Frustration among eleven commuting Pauli strings on six qubits

Each site has a spin ½ with Pauli matrices X, Y, Z, and a string is a product of these. Using the relations among its commuting terms, find the lowest eigenvalue E₀ of
  (a) H = −3Z₁X₂Z₃ − 4Y₁Y₂Z₄ − 5Y₁Y₃Y₅ − 5Z₁X₄X₅ + 4Y₂Y₃Y₆ − 2X₂X₄X₆ − 4Z₄Y₅Y₆ − 2X₁X₃Y₄Z₆ − 4Y₁X₃Z₅X₆ + 3Y₂Y₃Z₄Y₅ + 4Z₃Z₄Z₅Z₆
  (b) H = −Y₁Z₃Y₅ − X₁X₄X₅ + Y₂Z₃Y₆ − Z₂X₄Z₆ − Z₁X₂X₃Z₄ + X₁X₂Y₃Y₆ + Z₁Y₂Y₄X₅ + Z₁Y₃Y₄X₆ + X₂Y₃Y₄Z₅ + Y₂Z₃Z₄Y₅ − Z₂X₃X₄X₅
  (c) H = −Y₁X₂X₃ + X₁Y₂Z₄ − Y₁X₄X₅ − 2Y₂Z₃X₆ + 2X₂X₄Z₆ − 2X₃X₅Z₆ + Z₄Y₅X₆ + X₂X₃X₄X₅ + Y₂Z₃Z₄Y₅ − 2Z₂Z₃X₄Y₆ + 2Y₂Y₃X₅Y₆
  (d) H = 2Z₁Z₂X₃ − 3Y₁Z₃Y₅ − 5Z₁Z₄Z₅ − 3Y₂Z₃Y₆ + 2Z₂Z₄Z₆ − 2X₄Y₅Y₆ − 4X₁X₂X₅X₆ − 5X₁Y₃Y₄X₆ − 3Z₁X₃Z₄Z₆ + 2Y₂Z₃X₄Y₅ − 4X₃X₄X₅X₆

(a) Give each string the sign that H favours: g₁ = Z₁X₂Z₃, g₂ = Y₁Y₂Z₄, g₃ = Y₁Y₃Y₅, g₄ = Z₁X₄X₅, g₅ = −Y₂Y₃Y₆, g₆ = X₂X₄X₆, g₇ = Z₄Y₅Y₆, g₈ = X₁X₃Y₄Z₆, g₉ = Y₁X₃Z₅X₆, g₁₀ = −Y₂Y₃Z₄Y₅, g₁₁ = −Z₃Z₄Z₅Z₆. With the projectors uₖ = (1 − gₖ)/2,
  H = −40 + 6u₁ + 8u₂ + 10u₃ + 10u₄ + 8u₅ + 4u₆ + 8u₇ + 4u₈ + 8u₉ + 6u₁₀ + 8u₁₁.

Where a product is −1, at least one factor is −1. Among the frustrated products are
  g₂g₃g₁₀ = (Y₂Y₃Z₄Y₅)(−Y₂Y₃Z₄Y₅) = −1, so u₂ + u₃ + u₁₀ ≥ 1
  g₂g₃g₅g₇ = (Y₂Y₃Z₄Y₅)(−Y₂Y₃Y₆)(Z₄Y₅Y₆) = (−Z₄Y₅Y₆)(Z₄Y₅Y₆) = −1, so u₂ + u₃ + u₅ + u₇ ≥ 1
  g₃g₄g₈g₁₁ = (X₁Y₃X₄Z₅)(X₁X₃Y₄Z₆)(−Z₃Z₄Z₅Z₆) = (Z₃Z₄Z₅Z₆)(−Z₃Z₄Z₅Z₆) = −1, so u₃ + u₄ + u₈ + u₁₁ ≥ 1
  g₄g₇g₈g₉ = (Z₁Y₄Z₅Y₆)(X₁X₃Y₄Z₆)(Y₁X₃Z₅X₆) = (−Y₁X₃Z₅X₆)(Y₁X₃Z₅X₆) = −1, so u₄ + u₇ + u₈ + u₉ ≥ 1
With weights 6, 2, 2 and 2 they add up to 8u₂ + 10u₃ + 4u₄ + 2u₅ + 4u₇ + 4u₈ + 2u₉ + 6u₁₀ + 2u₁₁ ≥ 12. No coefficient exceeds H's, so E₀ ≥ −40 + 12 = −28.

The strings g₁, g₂, g₃, g₄, g₅ and g₆ are independent, so some state has g₁ = g₃ = g₄ = g₅ = g₆ = 1, g₂ = −1. In it
  g₇ = −g₂g₃g₅ = 1
  g₈ = g₁g₂g₅g₆ = −1
  g₉ = g₁g₃g₄g₆ = 1
  g₁₀ = −g₂g₃ = 1
  g₁₁ = −g₁g₂g₃g₄g₅g₆ = 1
It pays for g₂ and g₈, and has energy −40 + 8 + 4 = −28. The bounds meet, so E₀ = −28.

(b) Let g₁ = Y₁Z₃Y₅, g₂ = X₁X₄X₅, g₃ = −Y₂Z₃Y₆, g₄ = Z₂X₄Z₆, g₅ = Z₁X₂X₃Z₄, g₆ = −X₁X₂Y₃Y₆, g₇ = −Z₁Y₂Y₄X₅, g₈ = −Z₁Y₃Y₄X₆, g₉ = −X₂Y₃Y₄Z₅, g₁₀ = −Y₂Z₃Z₄Y₅, g₁₁ = Z₂X₃X₄X₅. Then
  H = −11 + 2u₁ + 2u₂ + 2u₃ + 2u₄ + 2u₅ + 2u₆ + 2u₇ + 2u₈ + 2u₉ + 2u₁₀ + 2u₁₁.

Among the frustrated products are
  g₉g₁₀g₁₁ = (−Z₂X₃X₄X₅)(Z₂X₃X₄X₅) = −1, so u₉ + u₁₀ + u₁₁ ≥ 1
  g₃g₄g₅g₈ = (X₂Z₃X₄X₆)(Z₁X₂X₃Z₄)(−Z₁Y₃Y₄X₆) = (Z₁Y₃Y₄X₆)(−Z₁Y₃Y₄X₆) = −1, so u₃ + u₄ + u₅ + u₈ ≥ 1
With weights 2 and 2 they add up to 2u₃ + 2u₄ + 2u₅ + 2u₈ + 2u₉ + 2u₁₀ + 2u₁₁ ≥ 4, so E₀ ≥ −11 + 4 = −7.

The strings g₁, g₂, g₃, g₄, g₅ and g₆ are independent, so some state has g₁ = g₂ = g₃ = g₄ = g₅ = g₆ = 1. In it
  g₇ = g₂g₃g₅g₆ = 1
  g₈ = −g₃g₄g₅ = −1
  g₉ = g₁g₂g₅ = 1
  g₁₀ = g₁g₃g₅g₆ = 1
  g₁₁ = −g₂g₃g₆ = −1
It pays for g₈ and g₁₁, and has energy −11 + 2 + 2 = −7. The bounds meet, so E₀ = −7.

(c) Let g₁ = Y₁X₂X₃, g₂ = −X₁Y₂Z₄, g₃ = Y₁X₄X₅, g₄ = Y₂Z₃X₆, g₅ = −X₂X₄Z₆, g₆ = X₃X₅Z₆, g₇ = −Z₄Y₅X₆, g₈ = −X₂X₃X₄X₅, g₉ = −Y₂Z₃Z₄Y₅, g₁₀ = Z₂Z₃X₄Y₆, g₁₁ = −Y₂Y₃X₅Y₆. Then
  H = −16 + 2u₁ + 2u₂ + 2u₃ + 4u₄ + 4u₅ + 4u₆ + 2u₇ + 2u₈ + 2u₉ + 4u₁₀ + 4u₁₁.

Among the frustrated products are
  g₁g₃g₈ = (X₂X₃X₄X₅)(−X₂X₃X₄X₅) = −1, so u₁ + u₃ + u₈ ≥ 1
  g₄g₆g₁₁ = (Y₂Y₃X₅Y₆)(−Y₂Y₃X₅Y₆) = −1, so u₄ + u₆ + u₁₁ ≥ 1
With weights 2 and 4 they add up to 2u₁ + 2u₃ + 4u₄ + 4u₆ + 2u₈ + 4u₁₁ ≥ 6, so E₀ ≥ −16 + 6 = −10.

The strings g₁, g₂, g₃, g₄, g₅ and g₇ are independent, so some state has g₁ = g₂ = g₃ = g₄ = g₅ = g₇ = 1. In it
  g₆ = −g₁g₃g₅ = −1
  g₈ = −g₁g₃ = −1
  g₉ = g₄g₇ = 1
  g₁₀ = g₄g₅ = 1
  g₁₁ = g₁g₃g₄g₅ = 1
It pays for g₆ and g₈, and has energy −16 + 4 + 2 = −10. The bounds meet, so E₀ = −10.

(d) Let g₁ = −Z₁Z₂X₃, g₂ = Y₁Z₃Y₅, g₃ = Z₁Z₄Z₅, g₄ = Y₂Z₃Y₆, g₅ = −Z₂Z₄Z₆, g₆ = X₄Y₅Y₆, g₇ = X₁X₂X₅X₆, g₈ = X₁Y₃Y₄X₆, g₉ = Z₁X₃Z₄Z₆, g₁₀ = −Y₂Z₃X₄Y₅, g₁₁ = X₃X₄X₅X₆. Then
  H = −35 + 4u₁ + 6u₂ + 10u₃ + 6u₄ + 4u₅ + 4u₆ + 8u₇ + 10u₈ + 6u₉ + 4u₁₀ + 8u₁₁.

Among the frustrated products are
  g₃g₆g₉g₁₁ = (Z₁Y₄X₅Y₆)(Z₁X₃Z₄Z₆)(X₃X₄X₅X₆) = (−X₃X₄X₅X₆)(X₃X₄X₅X₆) = −1, so u₃ + u₆ + u₉ + u₁₁ ≥ 1
  g₁g₃g₇g₈g₁₀ = (−Z₂X₃Z₄Z₅)(X₁X₂X₅X₆)(X₁Y₃Y₄X₆)(−Y₂Z₃X₄Y₅) = (X₁Y₂X₃Z₄Y₅X₆)(X₁Y₃Y₄X₆)(−Y₂Z₃X₄Y₅) = (Y₂Z₃X₄Y₅)(−Y₂Z₃X₄Y₅) = −1, so u₁ + u₃ + u₇ + u₈ + u₁₀ ≥ 1
  g₄g₅g₇g₈g₁₁ = (X₂Z₃Z₄X₆)(X₁X₂X₅X₆)(X₁Y₃Y₄X₆)(X₃X₄X₅X₆) = (X₁Z₃Z₄X₅)(X₁Y₃Y₄X₆)(X₃X₄X₅X₆) = (−X₃X₄X₅X₆)(X₃X₄X₅X₆) = −1, so u₄ + u₅ + u₇ + u₈ + u₁₁ ≥ 1
With weights 4, 4 and 4 they add up to 4u₁ + 8u₃ + 4u₄ + 4u₅ + 4u₆ + 8u₇ + 8u₈ + 4u₉ + 4u₁₀ + 8u₁₁ ≥ 12, so E₀ ≥ −35 + 12 = −23.

The strings g₁, g₂, g₃, g₄, g₅ and g₆ are independent, so some state has g₁ = g₂ = g₃ = g₄ = g₅ = 1, g₆ = −1. In it
  g₇ = −g₂g₃g₄g₅ = −1
  g₈ = −g₁g₂g₅g₆ = 1
  g₉ = g₁g₅ = 1
  g₁₀ = −g₄g₆ = 1
  g₁₁ = −g₁g₃g₅g₆ = 1
It pays for g₆ and g₇, and has energy −35 + 4 + 8 = −23. The bounds meet, so E₀ = −23.